9 to 39 fermions held together by a linear potential

N identical fermions move in the three-dimensional continuum at zero total momentum, with H = Σpᵢ²/2m + Σv(rᵢⱼ) over all pairs and v(r) = r. Units are ħ = m = 1. They have four spin states. Bound the bottom E of the spectrum when these hold 3 + 3 + 2 + 1, 10 + 9 + 2 + 1 or 20 + 12 + 6 + 1 particles.

Bounds are rounded outwards (lower ones down, upper ones up), with each boson energy in the summary rounded up. Gaps come from the printed numbers.

Pairs. At zero total momentum H is the sum over pairs of ap² + v with a = 2/N (Hall–Post), so an even pair is above that operator's lowest even level, and an odd pair above its lowest odd one. Even pairs outnumber odd ones by at most Σ(column − row) over the Young diagram whose columns are the spin populations.
Stars. H is also half the sum, over each choice of a central particle, of the others moving independently around it in ap² + v with a = 1/(N − 1) (Lévy-Leblond). They must fill its levels by Pauli's rule. Let Fₙ be the sum of the lowest n states; labels such as 1p count the levels within a partial wave. A spin state with n particles then contributes [(N − n)Fₙ + nFₙ₋₁]/2.
Upper bounds come from determinants of oscillator orbitals, the lowest being exp(−r²/2s), filled in the order x, y, z, xx, xy, xz, yy, …. With Q quanta, their internal kinetic energy is (Q + (3/2)(N − 1))/2s, and their potential energy is a sum of Talmi integrals Iₖ, the means of v in the densities r²ᵏ exp(−r²/2s). As v is concave in r², any tangent α + λr² lies above it, and that solvable problem bounds E from the same side (envelope theory).

N = 3 + 3 + 2 + 1. At a = 2/9 the even and odd levels are at least 1.416 and 2.035. The diagram gives 3, so on average at least 16.5 of the 36 pairs are odd, and E ≥ 19.5 × 1.416 + 16.5 × 2.035 ≥ 61.18. At a = 1/8 the lowest states are at or above 1.169 (1s) and 1.680 (1p ×3), so E ≥ 6 F₃ + 6.5 F₂ + 5 F₁ = 6 × 4.529 + 6.5 × 2.849 + 5 × 1.169 ≥ 51.53. The determinant has Q = 5 and ⟨H⟩ = 8.5/s + (35/2)I₀ + (29/2)I₁ + 4I₂. At s = 0.393, I₀, I₁, … ≈ 1.000, 1.334, 1.601, so ⟨H⟩ ≈ 21.63 + 43.25 and E ≤ 64.88. The tangent at r = 1.26 has α ≈ 0.6300 and λ ≈ 0.3968, so E ≤ 36α + 17√(18λ) ≤ 68.12.

N = 10 + 9 + 2 + 1. At a = 1/11 the even and odd levels are at least 1.051 and 1.511. The diagram gives −66, so on average at least 148.5 of the 231 pairs are odd, and E ≥ 82.5 × 1.051 + 148.5 × 1.511 ≥ 311.0. At a = 1/21 the lowest states are at or above 0.847 (1s), 1.218 (1p ×3), 1.481 (2s) and 1.539 (1d ×5), so E ≥ 6 F₁₀ + 11.5 F₉ + 4.5 F₈ + 10 F₂ + 11.5 F₁ = 6 × 13.677 + 11.5 × 12.138 + 4.5 × 10.599 + 10 × 2.065 + 11.5 × 0.847 ≥ 299.7. The determinant has Q = 29 and ⟨H⟩ = 30.25/s + (843/16)I₀ + (947/8)I₁ − 9I₂ + (457/8)I₃ + (189/16)I₄. At s = 0.239, I₀, I₁, … ≈ 0.7801, 1.040, 1.248, 1.427, 1.585, so ⟨H⟩ ≈ 126.6 + 253.2 and E ≤ 379.8. The tangent at r = 1.15 has α ≈ 0.5750 and λ ≈ 0.4348, so E ≤ 231α + 60.5√(44λ) ≤ 397.5.

N = 20 + 12 + 6 + 1. At a = 2/39 the even and odd levels are at least 0.868 and 1.248. The diagram gives −244, so on average at least 492.5 of the 741 pairs are odd, and E ≥ 248.5 × 0.868 + 492.5 × 1.248 ≥ 830.3. At a = 1/38 the lowest states are at or above 0.695 (1s), 0.999 (1p ×3), 1.215 (2s), 1.263 (1d ×5), 1.452 (2p ×3) and 1.502 (1f ×7), so E ≥ 9.5 F₂₀ + 10 F₁₉ + 13.5 F₁₂ + 6 F₁₁ + 16.5 F₆ + 3 F₅ + 19 F₁ = 9.5 × 26.092 + 10 × 24.590 + 13.5 × 14.126 + 6 × 12.674 + 16.5 × 6.170 + 3 × 4.907 + 19 × 0.695 ≥ 890.2. The determinant has Q = 73 and ⟨H⟩ ≈ 65/s + 1808.98 √s. At s = 0.173, ⟨H⟩ ≈ 375.72 + 752.41 and E ≤ 1128.2. The tangent at r = 1.06 has α ≈ 0.5300 and λ ≈ 0.4717, so E ≤ 741α + 130√(78λ) ≤ 1181.3.

Summary. The first bound puts every pair in the even level. The gap is between the best lower bound and the upper one, relative to the trial state's kinetic energy.
N | no Pauli rule | parity | stars | upper bound | gap
3 + 3 + 2 + 1 | 50.97 | 61.18 | 51.53 | 64.88 | 17% (parity)
10 + 9 + 2 + 1 | 242.7 | 311.0 | 299.7 | 379.8 | 54% (parity)
20 + 12 + 6 + 1 | 643.1 | 830.3 | 890.2 | 1128.2 | 63% (stars)
Subtracting the energy of a Gaussian state of as many bosons proves that antisymmetry costs at least 61.18 − 51.13 = 10.05 for N = 9, 311.0 − 243.6 = 67.4 for N = 22 and 890.2 − 645.6 = 244.6 for N = 39.